Ising model on the trillium lattice, with J₁, J₃, J₄ and h

The infinite trillium lattice has sites (2,1,−1), (0,0,0), (−1,2,1), (1,−1,2), repeated with periods (4,0,0), (0,4,0) and (0,0,4), with metric R² = x² + y² + z². Each site has a spin σ = ±1, and H = Σ J σᵢσⱼ − Σ h σᵢ, counting each pair once, with couplings labelled by symmetry class.

class | R² | example | pairs per site
1 | 6 | (2,1,−1) to (0,0,0) | 3
3 | 16 | (0,0,0) to (4,0,0) | 3
4 | 22 | (0,0,0) to (−3,3,2) | 3

Bound the ground-state energy per site, E₀, for (J₁, J₃, J₄, h) = (3, −1, −1, 2), (10, 1, 2, 50), (3, 2, 3, 1), (6, 5, −1, 37), (−5, −3, 4, 3) and (12, 9, −8, 84).

With spatial averages M = ⟨σ⟩ and C = ⟨σᵢσⱼ⟩, the energy per site is E = 3J₁C₁ + 3J₃C₃ + 3J₄C₄ − hM. An inequality that holds in every state of a small cluster can be averaged over all the cluster's symmetry images. That makes it a linear constraint on these moments in any configuration, periodic or not. Below, a, b, c, … are the values on a cluster's sites, in order, and brackets give the classes of their pairs. Each step adds a constraint that the last optimum violates, and minimizes E again. The steps were picked from a wider search, with the final certificate known.

For (3, −1, −1, 2), E = −2M + 9C₁ − 3C₃ − 3C₄. Term by term, E ≥ −17 at the moments (M, C₁, C₃, C₄) = (1, −1, 1, 1).
On the pair a (2,1,−1), b (0,0,0) [in class 1], L₁ = ⟨(1−a)(1−b)⟩ = 1 − 2M + C₁ ≥ 0. It was −2 at the last optimum; now linear programming gives E ≥ −15 at (0, −1, 1, 1).
On the equilateral triangle a (−2,1,−1), b (0,0,0), c (−1,2,1) [all pairs in class 1], ⟨(a+b+c)²⟩ = 3 + 6C₁ ≥ 1, as the sum is odd, so L₂ = 1 + 3C₁ ≥ 0. It was −2; now E ≥ −29/3 at (1/3, −1/3, 1, 1).
On the tetrahedron a (1,3,−2), b (4,0,0), c (0,0,0), d (0,4,0) [da in class 1; bc, cd in 3; ab in 4], one of a = b, b = c, c = d, d ≠ a must fail. Their failure rates obey (1 − C₄)/2 + 2(1 − C₃)/2 + (1 + C₁)/2 ≥ 1, or L₃ = 2 + C₁ − 2C₃ − C₄ ≥ 0. It was −4/3; now E ≥ −23/3 at (1/3, −1/3, 1/3, 1).
On the tetrahedron a (0,0,0), b (4,0,0), c (1,3,2), d (−2,1,−1) [da in 1; ab in 3; bc, cd in 4], one of a = b, b = c, c = d, d ≠ a must fail. Their failure rates obey (1 − C₃)/2 + 2(1 − C₄)/2 + (1 + C₁)/2 ≥ 1, or L₄ = 2 + C₁ − C₃ − 2C₄ ≥ 0. It was −2/3; now E ≥ −7 at (1/3, −1/3, 5/9, 5/9).
The certificate is E + 7 = L₁ + 2L₂ + L₃ + L₄, in which no term is negative. From above, a search of periodic cells suggests σ = −1 only where z ≡ 0 mod 3 (12-site cell). Per cell 24 of 36, 8 of 36 and 8 of 36 pairs are antiparallel, which matches the optimum, so E₀ = −7.
Relative to the ordering energy (a uniformly random configuration’s energy minus this one’s), 7, the gap went 143%, 114%, 38%, 9.5%, 0, and dropping one constraint reopens it to 19% (L₁), 57% (L₂), 9.5% (L₃) or 9.5% (L₄). For general couplings the multipliers are h/2 on L₁, (6J₁ + 2J₃ + 2J₄ − h)/6 on L₂, J₄ − 2J₃ on L₃ and J₃ − 2J₄ on L₄. Varying h alone, the proof holds for 0 ≤ h ≤ 14. Above 14 the structure is beaten by σ = +1 everywhere, with moments (1, 1, 1, 1).

For (10, 1, 2, 50), E = −50M + 30C₁ + 3C₃ + 6C₄. With L₁ to L₄, E ≥ −107/3 at (1/3, −1/3, −1, −1).
On (0,0,0), (4,0,0), (2,−3,3) [ab in 3; ac, bc in 4], (a+b+c)² ≥ 1 gives L₅ = 1 + C₃ + 2C₄ ≥ 0. It was −2; now E ≥ −89/3 at (1/3, −1/3, −1, 0).
On a (1,−1,−2), b (2,1,−1), c (0,0,0), d (4,0,0), e (−1,2,1), f (3,2,1), g (2,1,3) [ab, ac, bc, bd, bf, ce, df, fg in 1; ad, be, cf, cg, dg, eg in a further class 2, with R² = 14; bg, cd, ef in 3; ae, af in 4; ag, de in a further class 5, with R² = 30], ⟨(a+b+c+d+e+f−g−2)²⟩ = 11 − 20M + 12C₁ + 2C₃ + 4C₄ ≥ 1, so L₆ = 5 − 10M + 6C₁ + C₃ + 2C₄ ≥ 0. It was −4/3; now E ≥ −77/3 at (1/3, −1/3, −1, 2/3).
On a (2,1,−1), b (0,0,0), c (4,0,0), d (3,2,1), e (1,3,2), f (2,1,3), add these lines, whose means follow the arrows:
  2b − 6(a + c) − 8(d + e + f) → −34M
  5(de + df + ef) + 3(ac + ad + cd) → 24C₁
  3af → 3C₃
  3ce → 3C₄
  3(ae + cf) − 2(bd + be + bf) → 0, in class 2
Over 2⁶ states the least sum is −16, so L₇ = 16 − 34M + 24C₁ + 3C₃ + 3C₄ ≥ 0. It was −13/3; now E ≥ −277/11 at (5/11, −1/11, 1, −5/11).
On (0,0,0), (−3,3,2) [in class 4], L₈ = ⟨(1−a)(1−b)⟩ = 1 − 2M + C₄ ≥ 0. It was −4/11; now E ≥ −121/5 at (2/5, −1/5, 1, −1/5).
On the sites of L₇, add:
  b − 2(a + f) − 3(c + d + e) → −12M
  2(cd + de) + ac + ad + df + ef → 8C₁
  af − bc → 0, in class 3
  2ce → 2C₄
  ae + cf − (bd + be) → 0, in class 2
Over 2⁶ states the least sum is −6, so L₉ = 3 − 6M + 4C₁ + C₄ ≥ 0. It was −2/5; now E ≥ −24 at (1/2, 0, 1/3, 0).
The certificate is E + 24 = 4L₁ + L₇ + (5/2)L₈ + (1/2)L₉. Take σ = −1 only where y + z ≡ 1, 3 mod 8 (8-site cell). Per cell 12 of 24, 8 of 24 and 12 of 24 pairs are antiparallel, which matches the optimum, so E₀ = −24.
Relative to the ordering energy, 24, the gap went 49%, 24%, 6.9%, 4.9%, 0.83%, 0, and dropping one constraint reopens it to 6.9% (L₁), 6.9% (L₇), 3.0% (L₈) or 0.83% (L₉). The simpler choice of σ = −1 only where x ≡ 1 mod 4 (4-site cell) has moments (1/2, 0, 1, 0), so the certificate's nonzero term is L₇ = 2, and it lies 2 above the lower bound.

For (3, 2, 3, 1), E = −M + 9C₁ + 6C₃ + 9C₄. With L₁ to L₉, E ≥ −311/34 at (5/34, −1/3, −1, 0).
On (0,0,0), (4,0,0) [in class 3], L₁₀ = ⟨(1−a)(1−b)⟩ = 1 − 2M + C₃ ≥ 0. It was −5/17; now E ≥ −9 at (0, −1/3, −1, 0).
On (2,1,−1), (0,0,0), (4,0,0) [ab, ac in 1; bc in 3], (a+b+c)² ≥ 1 gives L₁₁ = 1 + 2C₁ + C₃ ≥ 0. It was −2/3; now E ≥ −139/17 at (3/17, −1/3, −1/3, −1/3).
On the sites of L₆, ⟨(a+b+2c+d+e+f−g−1)²⟩ = 11 − 12M + 18C₁ + 4C₃ + 4C₄ ≥ 1, so L₁₂ = 5 − 6M + 9C₁ + 2C₃ + 2C₄ ≥ 0. It was −20/51; now E ≥ −73/9 at (1/9, −1/3, −1/3, −1/3).
On the sites of L₇, add:
  2b − 2(d + e + f) → −4M
  5(de + df + ef) + 3(ac + ad + cd) → 24C₁
  3af → 3C₃
  3ce → 3C₄
  3(ae + cf) − 2(bd + be + bf) → 0, in class 2
Over 2⁶ states the least sum is −10, so L₁₃ = 10 − 4M + 24C₁ + 3C₃ + 3C₄ ≥ 0. It was −4/9; now E ≥ −8 at (0, −1/3, −1/3, −1/3).
The certificate is E + 8 = (1/4)L₂ + (33/8)L₅ + (9/8)L₁₁ + (1/4)L₁₃. Take σ = −1 only where 2x + y + z ≡ 0, 1, 3 mod 8 (8-site cell). Per cell 16 of 24, 16 of 24 and 16 of 24 pairs are antiparallel, which matches the optimum, so E₀ = −8.
Relative to the ordering energy, 8, the gap went 14%, 13%, 2.2%, 1.4%, 0, and dropping one constraint reopens it to 1.8% (L₂), 88% (L₅), 9.4% (L₁₁) or 1.4% (L₁₃). For general couplings the multipliers are (4J₁ − 8J₃ + 4J₄ − 7h)/4 on L₂, (12J₄ − 3h)/8 on L₅, (24J₃ − 12J₄ − 3h)/8 on L₁₁ and h/4 on L₁₃. Varying J₄ alone, the proof holds for 11/4 ≤ J₄ ≤ 15/4.

For (6, 5, −1, 37), E = −37M + 18C₁ + 15C₃ − 3C₄. With L₁ to L₁₃, E ≥ −334/13 at (4/13, −4/13, −5/13, 1).
On the sites of L₅, (a+b−c)² ≥ 1 gives L₁₄ = 1 + C₃ − 2C₄ ≥ 0. It was −18/13; now E ≥ −157/7 at (13/49, −13/49, −23/49, 13/49).
On a (0,0,0), b (4,0,0), c (3,−2,1), d (3,2,1), e (1,−1,2), f (0,0,4), add:
  −3(a + b + c + d) → −12M
  3(bc + bd) + 2(ae + ef) − 2ce → 8C₁
  5cd + 3ab + 2af → 10C₃
  −2(cf + df) → −4C₄
  ac + ad − 2de → 0, in class 2
Over 2⁶ states the least sum is −10, so L₁₅ = 5 − 6M + 4C₁ + 5C₃ − 2C₄ ≥ 0. It was −26/49; now E ≥ −802/37 at (13/37, −13/74, −11/37, 13/37).
On a (2,1,−1), b (0,0,0), c (4,0,0), d (0,4,0), e (−1,2,1), f (3,2,1), g (1,−1,2), k (1,3,2), l (2,1,3), add:
  −4c − 5g − 9(a + d + l) − 10(e + k) − 14(b + f) → −84M
  5(af + be + de + dk + ek + fk + fl + gl + kl) + 4(ab + ac + cf) → 57C₁
  5(al + bc + bd + ef + gk) → 25C₃
  −dl − 5ck → −6C₄
  4(bf + df) − (ad + bl + cl) − 5cg → 0, in class 2
Over 2⁹ states the least sum is −44, so L₁₆ = 44 − 84M + 57C₁ + 25C₃ − 6C₄ ≥ 0. It was −375/74; now E ≥ −2777/137 at (38/137, −19/137, −61/137, 38/137).
On (−4,0,0), (0,4,0), (0,0,4) [bc in a further class 6, with R² = 32; ab, ac in a further class 6′, with R² = 32], (b+c−a)² ≥ 1 gives 1 + C₆ − 2C₆′ ≥ 0. On a (2,1,−1), b (0,0,0), c (4,0,0), d (2,−3,3) [ab, ac in 1; bc in 3; bd, cd in 4; ad in 6], ⟨(a+b+c−d−1)²⟩ = 5 − 4M + 4C₁ + 2C₃ − 4C₄ − 2C₆ ≥ 1, so 2 − 2M + 2C₁ + C₃ − 2C₄ − C₆ ≥ 0. On the square a (0,0,0), b (4,0,0), c (0,4,0), d (4,4,0) [ab, ac, bd, cd in 3; bc in 6; ad in 6′], ⟨(a+b+c+d−1)²⟩ = 5 − 8M + 8C₃ + 2C₆ + 2C₆′ ≥ 1, so 2 − 4M + 4C₃ + C₆ + C₆′ ≥ 0. Adding these three with weights 1, 3 and 2 cancels C₆ and C₆′ and leaves L₁₇ = 11 − 14M + 6C₁ + 11C₃ − 6C₄ ≥ 0. It was −38/137; now E ≥ −81/4 at (1/4, −1/6, −1/2, 1/6).
The certificate is E + 81/4 = (191/38)L₁₀ + (69/152)L₁₅ + (21/76)L₁₆ + (11/152)L₁₇. Take σ = −1 only at (2,1,−5), (1,3,−2), (0,0,0), (0,12,0), (−5,−2,1), (3,2,1), (1,−9,2), (1,−1,2), (−2,1,3), with periods (4,0,4), (0,4,4), (8,8,−8) (24-site cell). Per cell 42 of 72, 54 of 72 and 30 of 72 pairs are antiparallel, which matches the optimum, so E₀ = −81/4.
Relative to the ordering energy, 81/4, the gap went 27%, 11%, 7.0%, 0.099%, 0, and dropping one constraint reopens it to 11% (L₁₀), 0.31% (L₁₅), 6.2% (L₁₆) or 0.099% (L₁₇). As M = 1/4 − (5/19)L₁₀ + (51/152)L₁₅ − (1/76)L₁₆ − (15/152)L₁₇, any configuration within ε of E₀ has 1/4 − (15/11)ε ≤ M ≤ 1/4 + (17/23)ε.

For (−5, −3, 4, 3), E = −3M − 15C₁ − 9C₃ + 12C₄. With L₁ to L₁₇, E ≥ −36 at (0, 1, 1, −1).
On (2,1,−1), (0,0,0), (−1,−2,1) [ab, bc in 1; ac in 4], (a−b+c)² ≥ 1 gives L₁₈ = 1 − 2C₁ + C₄ ≥ 0. It was −2; now E ≥ −21 at (0, 0, 1, −1).
On the tetrahedron a (1,3,−2), b (0,4,0), c (0,0,0), d (4,0,0) [ab in 1; bc, cd in 3; da in 4], one of a = b, b = c, c = d, d ≠ a must fail. Their failure rates obey (1 − C₁)/2 + 2(1 − C₃)/2 + (1 + C₄)/2 ≥ 1, or L₁₉ = 2 − C₁ − 2C₃ + C₄ ≥ 0. It was −1; now E ≥ −49/3 at (1/9, 1/9, 5/9, −7/9).
On a (3,2,−3), b (1,−1,−2), c (1,3,−2), d (2,1,−1), e (0,0,0), f (4,0,0), g (0,4,0), k (−1,2,1), l (3,2,1), m (1,3,2), add:
  3(c + e + l) − 3(a + b + d + f + g + k + m) → −12M
  2(ad + bd + df) − 3(ac + be + cg + ek + fl + lm) − 4(cd + de + dl) → −24C₁
  −(cm + eg + kl) − 6(al + bc + ef) → −21C₃
  5(ag + bk + fm) + 3(ae + bl + cf) → 24C₄
  3(dg + dk + dm) − 3(ck + em + gl) → 0, in class 2
Over 2¹⁰ states the least sum is −33, so L₂₀ = 11 − 4M − 8C₁ − 7C₃ + 8C₄ ≥ 0. It was −4/9; now E ≥ −16 at (0, 1/9, 5/9, −7/9).
The certificate is E + 16 = (1/4)L₅ + (7/2)L₁₈ + 2L₁₉ + (3/4)L₂₀. Take σ = −1 only where z ≡ 0, 1, 5 mod 6 (12-site cell). Per cell 16 of 36, 8 of 36 and 32 of 36 pairs are antiparallel, which matches the optimum, so E₀ = −16.
Relative to the ordering energy, 16, the gap went 125%, 31%, 2.1%, 0, and dropping one constraint reopens it to 0.78% (L₅), 35% (L₁₈), 13% (L₁₉) or 2.1% (L₂₀). As C₁ = 1/9 + (2/9)L₅ − (5/9)L₁₈ + (1/9)L₁₉, any configuration within ε of E₀ has 1/9 − (10/63)ε ≤ C₁ ≤ 1/9 + (8/9)ε.

For (12, 9, −8, 84), E = −84M + 36C₁ + 27C₃ − 24C₄. With L₁ to L₂₀, E ≥ −1989/37 at (19/37, 1/37, 1/37, 19/37).
On a (4,0,−4), b (3,−2,−3), c (3,2,−3), d (1,−1,−2), e (5,−1,−2), f (1,3,−2), g (2,1,−1), k (0,0,0), l (4,0,0), m (0,4,0), o (−1,2,1), p (3,2,1), r (1,3,2), add:
  −2(a + b + c + d + e + f + k + l + m + o + p + r) − 4g → −28M
  ab + ae + be + cf + cg + dg + dk + fg + gk + gl + gp + lp + mo + mr + or → 15C₁
  al + bc + cp + de + df + fr + kl + km + op → 9C₃
  −(af + bk + ck + cm + do + dp + ep + fl + lr) → −9C₄
Over 2¹³ states the least sum is −17, so L₂₁ = 17 − 28M + 15C₁ + 9C₃ − 9C₄ ≥ 0. It was −50/37; now E ≥ −567/11 at (7/11, 3/11, 3/11, 7/11).
On a cluster of 13 sites, optimized weights (not listed), checked on all 2¹³ states, give L₂₂ = 70 − 104M + 51C₁ + 39C₃ − 48C₄ ≥ 0. It was −24/11; now E ≥ −1167/23 at (13/23, 3/23, 3/23, 11/23).
The certificate is E + 1167/23 = (309/46)L₁ + (291/46)L₁₀ + (16/23)L₂₁ + (17/46)L₂₂. Take σ = −1 only at (−1,2,−3), (6,1,−1), (2,5,−1), (0,0,0), (8,4,0), (0,12,0), (−1,−6,1), (−5,−2,1), (−1,6,1), (1,−9,2), (5,3,2), (2,−3,3), (−2,1,3), (4,0,4), (1,3,6), with periods (4,4,8), (−4,8,4), (8,8,−8) (72-site cell). Per cell 90 of 216, 90 of 216 and 54 of 216 pairs are antiparallel, and the moments are (7/12, 1/6, 1/6, 1/2), so −1167/23 ≤ E₀ ≤ −101/2. The gap, (16/23)·(1/6) + (17/46)·(1/3) = 11/46, comes from L₂₁ = 1/6 and L₂₂ = 1/3. The search did not close it.
Relative to the ordering energy, 101/2, the gap went 6.4%, 2.1%, 0.47%, and dropping one constraint widens it to 3.7% (L₁), 5.7% (L₁₀), 0.96% (L₂₁) or 2.1% (L₂₂). The simpler choice of σ = −1 only where 2x + 2y + z ≡ 0, 1, 11 mod 12 (12-site cell) has moments (1/2, 0, 0, 1/3), so the certificate's nonzero term is L₂₂ = 2, and it lies (17/46)·2 = 17/23 above the lower bound.

The searches whose results were kept took 3 s.